Stretching zero-point energy of bromoamine

Consider the 3 bonds of bromoamine (SMILES NBr), leaving out all other motion: 1 is N–Br (1.914 Å, a = 1.61 Å⁻¹); 2 and 3 are N–H (1.017 Å, a = 2.14 Å⁻¹). With Δrᵢ a bond's extension and aᵢ its Morse parameter, let xᵢ = aᵢΔrᵢ ∈ ℝ, pᵢ = −i∂/∂xᵢ and yᵢ = 1 − exp(−xᵢ). Wilson's kinetic matrix and B3LYP/def2-TZVPP force constants, rounded and without couplings under 0.4%, give symmetric matrices g and f. In cm⁻¹, H = p·gp + y·fy, with

p·gp = 3.67p₁² + 82.1(p₂² + p₃²) − 1.9(p₁p₂ + p₁p₃) − 3p₂p₃,
y·fy = 28600y₁² + 37600(y₂² + y₃²) − 1000(y₁y₂ + y₁y₃) − 460y₂y₃.

Bound its lowest eigenvalue E. All claims are about this model, not about experiment.

Bounds, including any figure marked "at least", are rounded outwards (lower ones down, upper ones up); within lower bounds, ε and d·η/2 are rounded up, and the bonds' energies down, while the full N is shrunk slightly. The percentages below come from the printed numbers.

Uncoupled, each bond would be a Morse oscillator with energy √(gᵢᵢfᵢᵢ) − gᵢᵢ/4, in all 323.061 + 2·1736.450 = 3795.961. Since |2gᵢⱼpᵢpⱼ| ≤ ε(gᵢᵢpᵢ² + gⱼⱼpⱼ²) for ε = |gᵢⱼ|/√(gᵢᵢgⱼⱼ), and likewise for f, paying for the cross terms leaves the shares (0.89, 0.926, 0.926) of the gᵢᵢ and (0.968, 0.977, 0.977) of the fᵢᵢ. So E ≥ 299.89 + 2·1652.15 = 3604.19, and with one quantum in bond 1 the next level is at least 4199.08.

Completing a square with any vector field F(x) gives p·gp ≥ div F − F·g⁻¹F. Take F = N(y − η) for a matrix N with diagonal d, so that div F = Σdᵢ(1 − yᵢ), and put η = f⁻¹d/2. What remains is a quadratic form, and

E ≥ tr N − d·η/2 whenever f − Nᵀg⁻¹N ⪰ 0.

For N = diag(271, 1708.2, 1708.2) that matrix has the pivots 8470, 1470, 7.73, and E ≥ 3687.4 − 39.92. The choice N = √(gf) makes the matrix vanish. Its trace is half the sum of the harmonic frequencies 645.5, 3472.6, 3556.7, which before their rounding is at least 3837.4261. It has d = (323.61, 1756.91, 1756.91) and η = (0.00648, 0.0236, 0.0236), whose unrounded values give d·η/2 ≤ 42.5008. A rounded version that passes the test exactly is N = [323.61, −18.13, −18.13; −32.77, 1756.88, −21.46; −32.77, −21.46, 1756.88], which gives 3794.870.

From above, take the product of exp(−bᵢ(1 − mᵢ)xᵢ + bᵢyᵢ), with b = (88.28, 21.4, 21.4) and means ⟨y⟩ = m = (0.00649, 0.0236, 0.0236). Its energy is 1876.419 (kinetic) + 1876.477 (variances) + 42.525 (m·fm). Ritz's method multiplies it by polynomials in y. Each distance below is to the best opposite bound, 3794.926933 or 3794.926944, relative to the anharmonic correction 42.5008.

method | bound | distance | time
N diagonal | ≥ 3647.48 | 347% | 20 ms
N full (9 entries) | ≥ 3794.9253 | 0.0039% | 5 ms
degree 0 (1 function) | ≤ 3795.43 | 1.2% | 20 ms
degree 2 (10 functions) | ≤ 3794.9361 | 0.022% | 20 ms
degree 4 (35 functions) | ≤ 3794.926968 | 8.2×10⁻⁵% | 30 ms
degree 6 (84 functions) | ≤ 3794.926944 | 2.6×10⁻⁵% | 20 ms

Temple's inequality, with the variance 0.003755 at degree 6 and the next level's bound 4199.08, gives E ≥ 3794.926933. That beats the full N. So 3794.926933 ≤ E ≤ 3794.926944 for bromoamine, and the uncoupled value is too high by at least 1.0.

Forcing some entries of N to zero, and maximizing its trace again, shows what the 2 kinds of pair with the largest |NᵢⱼNⱼᵢ| are worth; the loss is the fall in the lower bound. Couplings are relative to the geometric mean of the diagonal, and the correlation of the y's is the Ritz state's.

pairs | bonds | in g | in f | correlation | loss
(1,2) (1,3) | N–Br, N–H | −0.055 | −0.015 | −0.015 | 74
(2,3) | N–H, N–H | −0.018 | −0.006 | −0.006 | 42

For other masses, recalculate the full N, and the Ritz value at degree 6 with b and m adapted to the new g. A deuteron on bond 2 makes g₂₂ = 43.83 and 3331.0527 ≤ E ≤ 3331.0553.

Gaps and ratios use the printed bounds unless stated. Intermediate decimals and uncertified values are each rounded from full precision. The final lower bound is from Temple's inequality. The rounded N that is printed proves less.